Raising a lower bound one operator at a time: the out-of-plane π electrons of acrylonitrile with its C1–C2 bond stretched to 2.80 Å

Acrylonitrile (C₃H₃N, SMILES C=CC#N, with its heavy atoms numbered from the left), with its C1–C2 bond stretched from 1.33 to 2.80 Å. Bond lengths in Å: C3–N 1.15. We keep 4 electrons in 4 atom-centred combinations of RHF/cc-pVDZ orbitals, and freeze the other 24. They are 1 = p(C1), 2 = p(C2), 3 = p(C3), 4 = p(N).

Let a_p and b_p remove an up and a down electron from orbital p, and E_pq = a_p†a_q + b_p†b_q. Then H = Σ h_pq E_pq + ½ Σ (pq|rs) (E_pq E_rs − δ_qr E_ps) is defined by these rounded integrals, with h_pq = h_qp and (pq|rs) = (qp|rs) = (rs|pq). Any others are set to zero. That can drop small repulsion integrals, apart from their mean field, which we add to h. With that and the rounding, this H is only a model of the active space. Energies are in millihartree.
h11 = −839, h22 = −1066, h33 = −1215, h44 = −1172, h12 = −8, h13 = 3, h14 = −1, h23 = −123, h24 = 25, h34 = −200
(11|11) = 551, (11|22) = 186, (11|33) = 139, (11|44) = 113, (22|22) = 580, (22|33) = 317, (22|44) = 197, (33|33) = 649, (33|44) = 386, (44|44) = 744
(12|12) = 2, (23|23) = 5, (34|34) = 7
(11|12) = −14, (11|14) = 6, (22|12) = −15, (22|13) = 3, (22|14) = −2, (22|23) = −5, (22|24) = 9, (22|34) = −8, (33|12) = −3, (33|13) = −2, (33|23) = −11, (33|34) = −6, (44|13) = −4, (44|14) = 7, (44|23) = −11, (44|24) = 9, (44|34) = −9

E₀ is the lowest energy of this finite-basis H for 4 electrons with total spin 0. ⟨H⟩ is linear in the moments γ_pq = ⟨E_pq⟩ and Γ(pq|rs) = ⟨E_pq E_rs⟩ − δ_qr γ_ps, the spin-free one- and two-electron reduced density matrices (RDMs). As H is real, we can take the state to be real, with γ_pq = γ_qp and Γ(pq|rs) = Γ(rs|pq) = Γ(qp|sr). Minimizing ⟨H⟩ over all values of the moments that meet a chosen set of necessary conditions is a semidefinite program, and gives a lower bound (the variational 2-RDM method, or bootstrap).

Our operators are the excitations E_pq, the triplet excitations M_pq = √6 b_p†a_q, the singlet pairs S_pq = b_q a_p + b_p a_q, the triplet pairs T_pq = √6 a_q a_p, the hole pairs S† and T†, and c_p = √2 a_p and c†. The square roots only clear fractions. Averaging a state over all directions of its spin leaves γ and Γ unchanged, so we always do so, for trial states too. Then γ and Γ determine the averages of our operators' products. Normal ordering gives
⟨E_pq†E_rs⟩ = δ_pr γ_qs + Γ(qp|rs)
⟨M_pq†M_rs⟩ = 3δ_pr γ_qs − Γ(qp|rs) − 2Γ(qs|rp)
⟨S_pq†S_rs⟩ = Γ(pr|qs) + Γ(ps|qr)
⟨T_pq†T_rs⟩ = Γ(pr|qs) − Γ(ps|qr)
For holes, add 2δ_pq w_rs + 2δ_rs w_pq − δ_ps w_rq − δ_rq w_ps to each Γ(pq|rs), where w = δ − γ.

The N-representability conditions that we impose are:
- Sum rules, two for the number of electrons and one for the total spin: Σ γ_pp = 4, Σ_r Γ(pq|rr) = 3γ_pq and Σ_r Γ(pr|rq) = 0.
- Box bounds: 0 ≤ γ_pp ≤ 2, 0 ≤ Γ(pp|qq) ≤ 4, and any other γ is within ±1 and Γ within ±2.
- ⟨A†A⟩ ≥ 0 for each single operator A above.
- The square O†O has ⟨O†O⟩ ≥ 0 for every real combination O of the operators in a chosen basis, so that their moment matrix ⟨A†B⟩ is positive semidefinite. It has a block for each type of operator, and the constant 1 counts as type E. Complete blocks give the P (S, T), Q (S†, T†) and G (E, M) conditions.

This H is small enough to diagonalize, so we do that first. To make a trial state, we take the main kets of the exact lowest state, and optimize and round their amplitudes. This trial state, which we don't normalize, gives an upper bound. In its kets, pq creates the singlet pair a_p†b_q† + a_q†b_p†, and pp creates a_p†b_p†.
ψ = 50|12 34⟩ + 44|12 44⟩ + 37|12 33⟩ − 24|14 33⟩ − 19|14 22⟩ + 16|13 44⟩ − 16|14 23⟩ − 10|13 22⟩ + 9|11 34⟩ + 7|22 34⟩ + 6|11 33⟩ + 5|11 44⟩ + 5|22 44⟩ + 4|22 33⟩ + 3|11 24⟩
Its energy is U ≈ −3308.722, and its correlation energy, counted from the determinant of its most occupied natural orbitals, is 155. The orbitals hold 1.00, 0.97, 0.97 and 1.06 electrons. By the gap we mean U minus the lower bound, and by a gain or loss a rise or fall of the lower bound. We also solve with complete blocks beforehand, and use that bound and E₀ to judge our progress and decide when to stop.

We start from 21 operators, and add 17 by a quick search that, after each solve, takes the candidate with the highest estimated gain per operator. That gives this basis:
Block E: all but E12, E13, E14, E22, E31 and E41
Block M: all but M11, M13, M14, M23 and M31
Block S: S13, S33, S34, S44
Block S†: S33†, S34†, S44†
Block T: T14, T34
Block T†: T34†
Block c: all but c1
Block c†: all but c1†
The bound is then −3331.91.

At each step we look for single operators or small groups that would rule out the current minimizer, and shortlist them, mainly by cheap estimates that use ψ. We try each candidate by solving again, and keep the one that raises the bound most per operator. Those that we show or work through are picked afterwards: the winner, and a sample that favours large gains and violations. Choices are made before rounding, and ties or very near ties are broken arbitrarily. Gains, losses and computed bounds follow from the rounded gaps, so a very small gain or loss shows as zero. Moments, matrix entries, weights and other diagnostics are each rounded from unrounded values, so they can disagree in the last digits, or show as zero when small. Numbers are computed in floating point unless they are called proved. Proved bounds are rounded outwards, and the windows between them come from the printed numbers, as do percentages. By the minimizer we mean the optimal moments, taken near their analytic centre if they aren't unique.

Step 1. The gap is 23.19. We try 33 candidates, and show 9.
(a) The minimizer has Γ(14|43) = −0.78 (−0.07 in ψ; coefficient 0 in ⟨H⟩) and Γ(12|23) = 0.88 (0.04 in ψ; coefficient 0 in ⟨H⟩). For A = M31, B = M41, C = M44 and D = M22,
⟨A†A⟩ = 3γ11 − 2Γ(11|33) − Γ(13|31) = 1.74
⟨A†B⟩ = −2Γ(11|34) − Γ(13|41) = −1.14, ⟨B†B⟩ = 3γ11 − 2Γ(11|44) − Γ(14|41) = 0.92
⟨A†C⟩ = −Γ(13|44) − 2Γ(14|43) = 1.71, ⟨B†C⟩ = 3γ14 − 3Γ(14|44) = 0.38, ⟨C†C⟩ = 3γ44 − 3Γ(44|44) = 2.22
⟨A†D⟩ = −2Γ(12|23) − Γ(13|22) = −1.23, ⟨B†D⟩ = −2Γ(12|24) − Γ(14|22) = −0.12, ⟨C†D⟩ = −Γ(22|44) − 2Γ(24|42) = 0.44, ⟨D†D⟩ = 3γ22 − 3Γ(22|22) = 2.62
So O = A + 0.8B − 0.7C + 0.5D has ⟨O†O⟩ = −2.2, against 1.6 in ψ.
Adding M31 gains 2.86.
(b) The minimizer has Γ(12|23) = 0.88 (0.04 in ψ; coefficient 0 in ⟨H⟩), γ22 = 0.97, Γ(12|21) = 0.62, Γ(12|24) = 0.14, Γ(23|32) = 0.00, Γ(23|42) = −0.39 and Γ(24|42) = −0.71. For O = E42 + 0.7 E32 − 0.5 E12,
⟨O†O⟩ = [γ22 + Γ(24|42)] + 0.49[γ22 + Γ(23|32)] + 0.25[γ22 + Γ(12|21)] + 1.4Γ(23|42) − Γ(12|24) − 0.7Γ(12|23) = 0.260 + 0.475 + 0.398 − 0.546 − 0.140 − 0.616 = −0.169, against 0.46 in ψ.
Adding E12 gains 6.53.
Gains from other candidates: M13 → 0.82; M23 → 5.09; S14 → 0.03; S22 → 2.11; S14† → 1.22; T12 and T23 → 0.70; T14† → 0.64.
We keep E12, which moves an electron from p(C2) to p(C1).

Step 2. The gap is 16.66. We try 30 candidates, and show 12.
(a) The minimizer has γ13 = 0.16 (0.00 in ψ; coefficient 6 in ⟨H⟩) and γ14 = −0.28 (−0.05 in ψ; coefficient −2 in ⟨H⟩). For A = T12†, B = T34†, C = T23† and D = T13†,
⟨A†A⟩ = 6 − 3γ11 − 3γ22 + Γ(11|22) − Γ(12|21) = 0.32
⟨A†B⟩ = Γ(13|24) − Γ(14|23) = 0, ⟨B†B⟩ = 6 − 3γ33 − 3γ44 + Γ(33|44) − Γ(34|43) = 0.26
⟨A†C⟩ = 3γ13 + Γ(12|23) − Γ(13|22) = 0.60, ⟨B†C⟩ = 3γ24 + Γ(23|34) − Γ(24|33) = 0.41, ⟨C†C⟩ = 6 − 3γ22 − 3γ33 + Γ(22|33) − Γ(23|32) = 1.14
⟨A†D⟩ = −3γ23 + Γ(11|23) − Γ(12|31) = −0.73, ⟨B†D⟩ = 3γ14 + Γ(13|34) − Γ(14|33) = −0.40, ⟨C†D⟩ = −3γ12 + Γ(12|33) − Γ(13|32) = −0.45, ⟨D†D⟩ = 6 − 3γ11 − 3γ33 + Γ(11|33) − Γ(13|31) = 1.68
So O = A + 0.7B − 0.5C + 0.4D has ⟨O†O⟩ = −0.51, against 0.17 in ψ.
Adding T12†, T13† and T23† gains 1.31, though none of them helps alone.
(b) The minimizer has γ14 = −0.28 (−0.05 in ψ; coefficient −2 in ⟨H⟩) and γ13 = 0.16 (0.00 in ψ; coefficient 6 in ⟨H⟩). For A = M21, B = M23 and C = M24,
⟨A†A⟩ = 3γ11 − 2Γ(11|22) − Γ(12|21) = 0.43
⟨A†B⟩ = 3γ13 − Γ(12|23) − 2Γ(13|22) = 0.52, ⟨B†B⟩ = 3γ33 − 2Γ(22|33) − Γ(23|32) = 1.29
⟨A†C⟩ = 3γ14 − Γ(12|24) − 2Γ(14|22) = −0.63, ⟨B†C⟩ = 3γ34 − 2Γ(22|34) − Γ(23|42) = 1.24, ⟨C†C⟩ = 3γ44 − 2Γ(22|44) − Γ(24|42) = 1.87
So O = A − 0.8B + 0.7C has ⟨O†O⟩ = −0.93, against 0.47 in ψ.
Adding M23 gains 5.51.
Gains from other candidates: E14, E31 and E41 → 5.47; M14 → 1.15; M31 → 1.45; S22 → 2.04; S12† → 0.00; S13† → 1.23; T12 and T24 → 1.31; T13 → 0.15; T23 → 0.72; T24 → 1.31.
We keep M23, which moves an electron from p(C3) to p(C2) and flips its spin.

Step 3. The gap is 11.15. We try 28 candidates, and show 7.
(a) The minimizer has Γ(14|44) = −0.48 (−0.03 in ψ; coefficient 14 in ⟨H⟩). For A = E44, B = E43, C = E14 and D = E33,
⟨A†A⟩ = γ44 + Γ(44|44) = 1.40
⟨A†B⟩ = γ34 + Γ(34|44) = 1.29, ⟨B†B⟩ = γ33 + Γ(34|43) = 1.46
⟨A†C⟩ = Γ(14|44) = −0.48, ⟨B†C⟩ = Γ(14|34) = 0.15, ⟨C†C⟩ = γ44 + Γ(14|41) = 0.91
⟨A†D⟩ = Γ(33|44) = 0.76, ⟨B†D⟩ = Γ(33|34) = 0.40, ⟨C†D⟩ = Γ(14|33) = −0.02, ⟨D†D⟩ = γ33 + Γ(33|33) = 1.27
So O = A − 0.8B + 0.6C − 0.3D has ⟨O†O⟩ = −0.26, against 0.42 in ψ.
Adding E14 gains 2.62.
(b) The minimizer has Γ(14|44) = −0.48 (−0.03 in ψ; coefficient 14 in ⟨H⟩). For A = M14, B = M34 and C = M44,
⟨A†A⟩ = 3γ44 − 2Γ(11|44) − Γ(14|41) = 1.15
⟨A†B⟩ = −2Γ(13|44) − Γ(14|43) = 0.57, ⟨B†B⟩ = 3γ44 − 2Γ(33|44) − Γ(34|43) = 1.14
⟨A†C⟩ = −3Γ(14|44) = 1.44, ⟨B†C⟩ = −3Γ(34|44) = −1.36, ⟨C†C⟩ = 3γ44 − 3Γ(44|44) = 2.11
So O = A − B − C has ⟨O†O⟩ = −2.3, against 1.4 in ψ.
Adding M14 gains 2.26.
Gains from other candidates: M31 → 1.51; S13† → 2.33; T12 → 0.00; T13† and T14† → 0.09; T14† and T23† → 0.17.
We keep E14, which moves an electron from p(N) to p(C1).

The dual solution is a certificate: it writes ⟨H⟩ as the bound plus nonnegative terms, such as weighted squares. A term's slack is its value in ψ, so the slacks add up to the gap and show where the bound, or ψ, falls short. In a tight certificate, an operator's square can therefore have a large weight only if the operator nearly annihilates ψ. A certificate's split into squares isn't unique, so squares that we quote in different places can come from different splits. In tables, O combines the new operators, and perhaps some already in the basis, so that its square has a negative average at the minimizer.

Step 4. The gap is 8.53. We try 27 candidates, and show 6.
Slack in each block or other part of the certificate, leaving out any that rounds to zero: E 4.1, M 3.9, S 0.4, S† 0.1.
The off-diagonal moments that lower the minimizer's energy most, relative to ψ, are γ23 = 0.410 (0.389 in ψ; coefficient −246 in ⟨H⟩), Γ(14|44) = −0.24 (−0.03 in ψ; coefficient 14 in ⟨H⟩) and Γ(12|22) = 0.138 (0.104 in ψ; coefficient −30 in ⟨H⟩).
add | O | ⟨O†O⟩ | in ψ | gain
E13 | E42 − 0.9 E13 + 0.6 E32 + 0.4 E14 | −0.30 | 0.18 | 1.16
E31, E41 | E24 − 0.9 E31 − 0.7 E41 − 0.6 E23 | −0.71 | 0.23 | 1.72
E41 | E24 − 0.8 E23 + 0.7 E11 − 0.7 E41 − 0.5 E44 | −0.34 | 0.51 | 1.07
M14 | M12 − 0.8 M42 − 0.7 M32 − 0.6 M14 | −0.62 | 0.32 | 0.47
S22†, S23† | S22† + S33† + 0.9 S23† + 0.5 S34† | −0.18 | 0.057 | 0.92
T12† | T34† − 0.9 T12† | −0.68 | 0.38 | 0.14
We keep E13, which moves an electron from p(C3) to p(C1). The new certificate has E13 in the square of E13 − 0.56 E14 − 0.3 E12 + 0.5 + …, with weight 19.

Step 5. The gap is 7.37. We try 24 candidates, and show 11.
(a) The minimizer has Γ(44|44) = 0.359 (0.373 in ψ) and Γ(24|24) = −0.048 (−0.027 in ψ; coefficient 0 in ⟨H⟩). For A = S44†, B = S34† and C = S22†,
⟨A†A⟩ = 4 − 4γ44 + 2Γ(44|44) = 0.480
⟨A†B⟩ = −2γ34 + 2Γ(34|44) = −0.755, ⟨B†B⟩ = 2 − γ33 − γ44 + Γ(33|44) + Γ(34|43) = 1.213
⟨A†C⟩ = 2Γ(24|24) = −0.096, ⟨B†C⟩ = 2Γ(23|24) = −0.001, ⟨C†C⟩ = 4 − 4γ22 + 2Γ(22|22) = 0.31
So O = A + 0.6B + 0.3C has ⟨O†O⟩ = −0.019, against 0.011 in ψ.
Adding S22† gains 0.33.
(b) The minimizer has γ14 = −0.25 (−0.05 in ψ; coefficient −2 in ⟨H⟩) and Γ(14|33) = −0.27 (−0.04 in ψ; coefficient 0 in ⟨H⟩). For A = E11, B = E44, C = E33 and D = E41,
⟨A†A⟩ = γ11 + Γ(11|11) = 1.017
⟨A†B⟩ = Γ(11|44) = 1.051, ⟨B†B⟩ = γ44 + Γ(44|44) = 1.42
⟨A†C⟩ = Γ(11|33) = 0.972, ⟨B†C⟩ = Γ(33|44) = 0.773, ⟨C†C⟩ = γ33 + Γ(33|33) = 1.29
⟨A†D⟩ = Γ(11|14) = −0.057, ⟨B†D⟩ = γ14 + Γ(14|44) = −0.47, ⟨C†D⟩ = Γ(14|33) = −0.27, ⟨D†D⟩ = γ11 + Γ(14|41) = 0.88
So O = A − 0.6B − 0.5C − 0.4D has ⟨O†O⟩ = −0.066, against 0.17 in ψ.
Adding E41 gains 1.08.
Gains from other candidates: E31 and E41 → 1.54; M14 → 0.45; M31 → 0.42; S14 → 0.69; S11†, S13† and S14† → 0.79; S22† and S23† → 0.83; S23† → 0.06; S24† → 0.17; T13 and T23 → 0.07.
We keep E41, which moves an electron from p(C1) to p(N).

Step 6. The gap is 6.29. We try 23 candidates, and show 11.
(a) The minimizer has Γ(33|33) = 0.313 (0.331 in ψ). For A = S33, B = S24 and C = S34,
⟨A†A⟩ = 2Γ(33|33) = 0.626
⟨A†B⟩ = 2Γ(23|43) = 0.306, ⟨B†B⟩ = Γ(22|44) + Γ(24|42) = 0.274
⟨A†C⟩ = 2Γ(33|34) = 0.800, ⟨B†C⟩ = Γ(23|44) + Γ(24|43) = 0.189, ⟨C†C⟩ = Γ(33|44) + Γ(34|43) = 1.24
So O = A − 0.7B − 0.5C has ⟨O†O⟩ = −0.026, against 0.023 in ψ.
Adding S24 gains 0.47.
(b) The minimizer has Γ(14|14) = −0.50 (0.00 in ψ; coefficient 0 in ⟨H⟩), Γ(11|11) = 0.02 and Γ(44|44) = 0.36. For O = S11 + 0.7 S44,
⟨O†O⟩ = 2Γ(11|11) + 0.98Γ(44|44) + 2.8Γ(14|14) = 0.04 + 0.35 − 1.40 = −1.01, against 0.41 in ψ.
Adding S11 gains 0.16.
(c) The minimizer has Γ(13|14) = −0.32 (0.00 in ψ; coefficient 0 in ⟨H⟩), γ11 = 1.00, γ44 = 1.06, Γ(13|31) = −0.66, Γ(13|41) = −0.46 and Γ(14|41) = −0.12. For O = E31 + 0.7 E41 + 0.6 E14,
⟨O†O⟩ = [γ11 + Γ(13|31)] + 0.49[γ11 + Γ(14|41)] + 0.36[γ44 + Γ(14|41)] + 1.4Γ(13|41) + 1.2Γ(13|14) + 0.84Γ(14|14) = 0.34 + 0.43 + 0.34 − 0.64 − 0.38 − 0.42 = −0.33, against 0.46 in ψ.
Adding E31 gains 0.46.
Gains from other candidates: M13 → 0.20; M14 → 0.23; M14 and M31 → 0.55; S22 → 0.31; S23 → 0.01; S11† → 0.21; T12 and T23 → 0.10; T12† and T14† → 0.00.
We keep S24, which takes a singlet pair from p(C2) and p(N).

Step 7. The gap is 5.82. We try 23 candidates, and show 9.
Slack by part: E 3.2, M 1.9, S 0.6, S† 0.1.
Terms with most slack, taking at most one from each block: the square of M33 − 0.63 M32 + 0.58 M23 + 0.43 M44 + … with weight 24 has 1.3; the square of E44 − 0.98 E11 + 0.79 E33 − 0.76 + … with weight 102 has 1.2.
(a) The minimizer has Γ(14|14) = −0.54 (0.00 in ψ; coefficient 0 in ⟨H⟩), Γ(11|11) = 0.02 and Γ(44|44) = 0.36. For O = S11 + 0.7 S44,
⟨O†O⟩ = 2Γ(11|11) + 0.98Γ(44|44) + 2.8Γ(14|14) = 0.04 + 0.35 − 1.51 = −1.12, against 0.41 in ψ.
Adding S11 gains 0.22.
(b) The minimizer has γ11 = 1.00 and γ44 = 1.06. For O = S11† + 0.8 S44†,
⟨O†O⟩ = [4 − 4γ11 + 2Γ(11|11)] + 0.64[4 − 4γ44 + 2Γ(44|44)] + 3.2Γ(14|14) = 0.04 + 0.31 − 1.73 = −1.38, against 0.34 in ψ.
Adding S11† gains 0.24.
(c) The minimizer has Γ(13|14) = −0.36 (0.00 in ψ; coefficient 0 in ⟨H⟩), Γ(13|31) = −0.64, Γ(13|41) = −0.46 and Γ(14|41) = −0.14. For O = E31 + 0.8 E41 + 0.7 E14,
⟨O†O⟩ = [γ11 + Γ(13|31)] + 0.64[γ11 + Γ(14|41)] + 0.49[γ44 + Γ(14|41)] + 1.6Γ(13|41) + 1.4Γ(13|14) + 1.12Γ(14|14) = 0.36 + 0.55 + 0.45 − 0.74 − 0.50 − 0.60 = −0.48, against 0.61 in ψ.
Adding E31 gains 0.79.
Gains from other candidates: M13 → 0.47; M14 → 0.28; M14 and M31 → 0.85; S12 → 0.68; T12 and T23 → 0.34; T12† and T14† → 0.06.
We keep E31, which moves an electron from p(C1) to p(C3).

Step 8. The gap is 5.03. We try 13 candidates, and show 6.
Off the diagonal, the energy is lowered most by γ23 = 0.402 (0.389 in ψ; coefficient −246 in ⟨H⟩), Γ(12|22) = 0.135 (0.104 in ψ; coefficient −30 in ⟨H⟩), γ24 = −0.034 (−0.020 in ψ; coefficient 50 in ⟨H⟩) and γ12 = 0.27 (0.23 in ψ; coefficient −16 in ⟨H⟩).
add | O | ⟨O†O⟩ | in ψ | gain
M13 | M12 − 0.8 M21 − 0.3 M13 + 0.3 M22 + 0.3 M41 − 0.14 M23 | −0.0091 | 0.073 | 0.07
S11 | S11 + 0.8 S44 − 0.5 S34 | −0.17 | 0.074 | 0.04
S22 | S44 − 0.7 S34 + 0.6 S22 | −0.040 | 0.025 | 0.34
S23 | S33 − 0.6 S34 − 0.29 S23 − 0.27 S24 | −0.0083 | 0.0060 | 0.39
S11† | S11† + 0.9 S44† + 0.6 S34† | −0.49 | 0.031 | 0.04
S22† | S44† + 0.6 S34† + 0.4 S22† | −0.045 | 0.024 | 0.51
We keep S22†, which puts a singlet pair into p(C2).

Step 9. The gap is 4.52. We try 18 candidates, and show 8.
(a) The minimizer has Γ(23|33) = 0.205 (0.196 in ψ; coefficient −22 in ⟨H⟩) and Γ(44|44) = 0.361 (0.373 in ψ). For A = S33, B = S44, C = S24 and D = S23,
⟨A†A⟩ = 2Γ(33|33) = 0.6523
⟨A†B⟩ = 2Γ(34|34) = 0.5287, ⟨B†B⟩ = 2Γ(44|44) = 0.722
⟨A†C⟩ = 2Γ(23|43) = 0.304, ⟨B†C⟩ = 2Γ(24|44) = 0.036, ⟨C†C⟩ = Γ(22|44) + Γ(24|42) = 0.293
⟨A†D⟩ = 2Γ(23|33) = 0.411, ⟨B†D⟩ = 2Γ(24|34) = −0.033, ⟨C†D⟩ = Γ(22|34) + Γ(23|42) = 0.415, ⟨D†D⟩ = Γ(22|33) + Γ(23|32) = 0.710
So O = A − 0.7B − 0.4C − 0.35D has ⟨O†O⟩ = −0.011, against 0.0053 in ψ.
Adding S23 gains 0.26.
(b) The minimizer has γ33 = 0.979 (0.970 in ψ) and γ23 = 0.403 (0.389 in ψ; coefficient −246 in ⟨H⟩). For A = S33†, B = S44† and C = S23†,
⟨A†A⟩ = 4 − 4γ33 + 2Γ(33|33) = 0.7356
⟨A†B⟩ = 2Γ(34|34) = 0.5287, ⟨B†B⟩ = 4 − 4γ44 + 2Γ(44|44) = 0.4854
⟨A†C⟩ = −2γ23 + 2Γ(23|33) = −0.396, ⟨B†C⟩ = 2Γ(24|34) = −0.033, ⟨C†C⟩ = 2 − γ22 − γ33 + Γ(22|33) + Γ(23|32) = 0.767
So O = A − B + 0.45C has ⟨O†O⟩ = −0.0078, against 0.0052 in ψ.
Adding S23† gains 0.13.
Gains from other candidates: M13 → 0.11; M31 → 0.09; S11, S12 and S22 → 0.56; S14 → 0.03; S11† → 0.03; T12, T13 and T24 → 0.01.
We keep S23, which takes a singlet pair from p(C2) and p(C3). The new certificate has S23 in the square of S33 − 0.56 S44 − 0.55 S24 − 0.24 S23 + …, with weight 43.

Step 10. The gap is 4.26. We try 22 candidates.
Slack by part: E 1.90, M 1.49, S 0.80, S† 0.07.
As a check, we then solve for each operator not yet in block M, with these gains: M11 → 0.00; M13 → 0.11; M14 → 0.08; M31 → 0.09.
And for each not yet in block S: S11 → 0.02; S12 → 0.07; S14 → 0.01; S22 → 0.54.
And for each not yet in block S†: S11† → 0.00; S12† → 0.05; S13† → 0.00; S14† → 0.00; S23† → 0.18; S24† → 0.01.
The best of these is also the best of our candidates. We keep S22, which takes a singlet pair from p(C2).

Step 11. The gap is 3.72. We try 22 candidates, and show 8.
Off the diagonal, the energy is lowered most by γ23 = 0.403 (0.389 in ψ; coefficient −246 in ⟨H⟩), Γ(12|22) = 0.15 (0.10 in ψ; coefficient −30 in ⟨H⟩) and γ12 = 0.27 (0.23 in ψ; coefficient −16 in ⟨H⟩).
add | O | ⟨O†O⟩ | in ψ | gain
M13 | M12 − 0.3 M13 + 0.3 M22 − 0.3 M23 + 0.2 M24 − 0.2 M41 | −0.035 | 0.087 | 0.19
M31 | M41 − 0.9 M12 + 0.7 M31 | −0.23 | 0.29 | 0.15
S11 | S11 + 0.9 S24 − 0.3 S23 | −0.13 | 0.11 | 0.03
S12 | S22 − 0.5 S23 − 0.16 S12 | −0.012 | 0.0064 | 0.36
S14 | S33 + 0.9 S22 − 0.8 S23 − 0.5 S34 − 0.4 S13 + 0.24 S14 | −0.024 | 0.016 | 0.10
S12† | S44† + 0.6 S34† + 0.23 S22† + 0.08 S12† | −0.0077 | 0.0086 | 0.06
T12, T13, T24 | T12 − T34 + 0.4 T24 − 0.3 T13 | −0.028 | 0.039 | 0.01
T12†, T13†, T24† | T12† − T34† + 0.4 T13† − 0.3 T24† | −0.028 | 0.039 | 0.01
We keep S12, which takes a singlet pair from p(C1) and p(C2).

Step 12. The gap is 3.36. We try 21 candidates, and show 8.
add | O | ⟨O†O⟩ | in ψ | gain
M13 | M34 + 0.9 M12 − 0.8 M33 + 0.5 M32 − 0.4 M13 | −0.037 | 0.14 | 0.22
M31 | M21 − 0.9 M12 + 0.8 M31 + 0.6 M41 − 0.2 M22 | −0.17 | 0.21 | 0.23
S11 | S11 + 0.3 S24 − 0.2 S12 | −0.048 | 0.031 | 0.27
S11†, S12†, S23† | S11† + S22† + 0.6 S23† + 0.3 S12† | −0.14 | 0.015 | 0.27
S11†, S23† | S22† + 0.8 S11† + 0.8 S23† + 0.2 S33† | −0.058 | 0.10 | 0.13
S11†, S24† | S24† + 0.9 S11† − 0.5 S22† − 0.3 S33† | −0.068 | 0.038 | 0.01
S23† | S33† + 0.8 S23† + 0.7 S22† + 0.6 S34† | −0.018 | 0.017 | 0.13
T12, T13, T24 | T34 − 0.8 T12 + 0.4 T13 − 0.4 T24 − 0.2 T14 | −0.010 | 0.036 | 0.00
We keep S11, which takes a singlet pair from p(C1). To see why S11 and S12 go together, note that S11|11 34⟩ = S12|12 34⟩. These kets have amplitudes 9 and 50 in ψ, so they cancel in S11 − 0.18 S12. Its square averages to 0.0031 in ψ, against 0.041 for S11 alone. The new certificate has S11 in the square of S11 − 0.2 S12 + 0.11 S13 + 0.07 S22 + …, with weight 14, and its cross terms with S11 supply −11 of the coefficient −28 of Γ(11|12) in ⟨H⟩.

With 12 operators added, the bound is −3311.81 and the gap is 3.09. We stop here, because little is left to gain in this way.

Gains from completing one block: E → 0.00; M → 0.27; S → 0.03; S† → 0.42; T → 0.02; T† → 0.02.
Completing every block, which gives all of P, Q and G, would leave a gap of 2.493. Adding the T1 and T2 conditions as well, ⟨O†O + OO†⟩ ≥ 0 for every cubic O, would leave 1.254.

To see which of the first 11 choices still matter, we take each out of the final basis in turn:
operators | gain when added | loss if removed now
E12 | 6.53 | 2.04
M23 | 5.51 | 0.11
E14 | 2.62 | 1.33
E13 | 1.16 | 0.55
E41 | 1.08 | 1.27
S24 | 0.47 | 0.86
E31 | 0.79 | 0.16
S22† | 0.51 | 0.41
S23 | 0.26 | 0.87
S22 | 0.54 | 1.03
S12 | 0.36 | 0.60

The sum-of-squares certificate for the conditions that we chose, rounded to rational numbers and verified in exact arithmetic, proves E₀ ≥ −3311.81. These are some of its main squares:
weight | operator | slack
403 | E44 + 0.63 E33 + 0.33 E11 − 1.95 + … | 0.58
78 | E33 − 0.33 E34 + 0.32 E43 − 1.02 + … | 0.29
46 | S33 − 0.88 S44 − 0.57 S24 − 0.36 S23 + … | 0.34
36 | M34 − 0.96 M43 + 0.78 M44 − 0.58 M33 + … | 0.60
24 | S44† + 0.64 S34† + 0.21 S22† + … | 0.08
19 | S22 − 0.59 S23 + 0.38 S44 + 0.37 S24 + … | 0.07
The operator E33 − 0.9 E34 takes an electron from the antibonding combination of p(C3) and p(N), φ3 − 0.9φ4 (where φ_p is orbital p), which holds only 0.16 electrons. So its square averages to only 0.29 in ψ, against 1.3 for E33 alone.
Note that S33|12 33⟩ = S44|12 44⟩. These kets have amplitudes 37 and 44 in ψ, so they cancel in S33 − 0.84 S44. Its square averages to 0.25 in ψ, against 0.66 for S33 alone.
Note that M34|12 44⟩ = −M44|12 34⟩. These kets have amplitudes 44 and 50 in ψ, so they cancel in M34 + 0.88 M44. Its square averages to 0.34 in ψ, against 1.2 for M34 alone.

With the trial state, we have proved −3311.81 ≤ E₀ ≤ −3308.72, a window of 3.09, or 2.0% of ψ's correlation energy. Our earlier diagonalization gave E₀ ≈ −3309.98, so the lower bound is off by 1.83 and the upper by 1.26.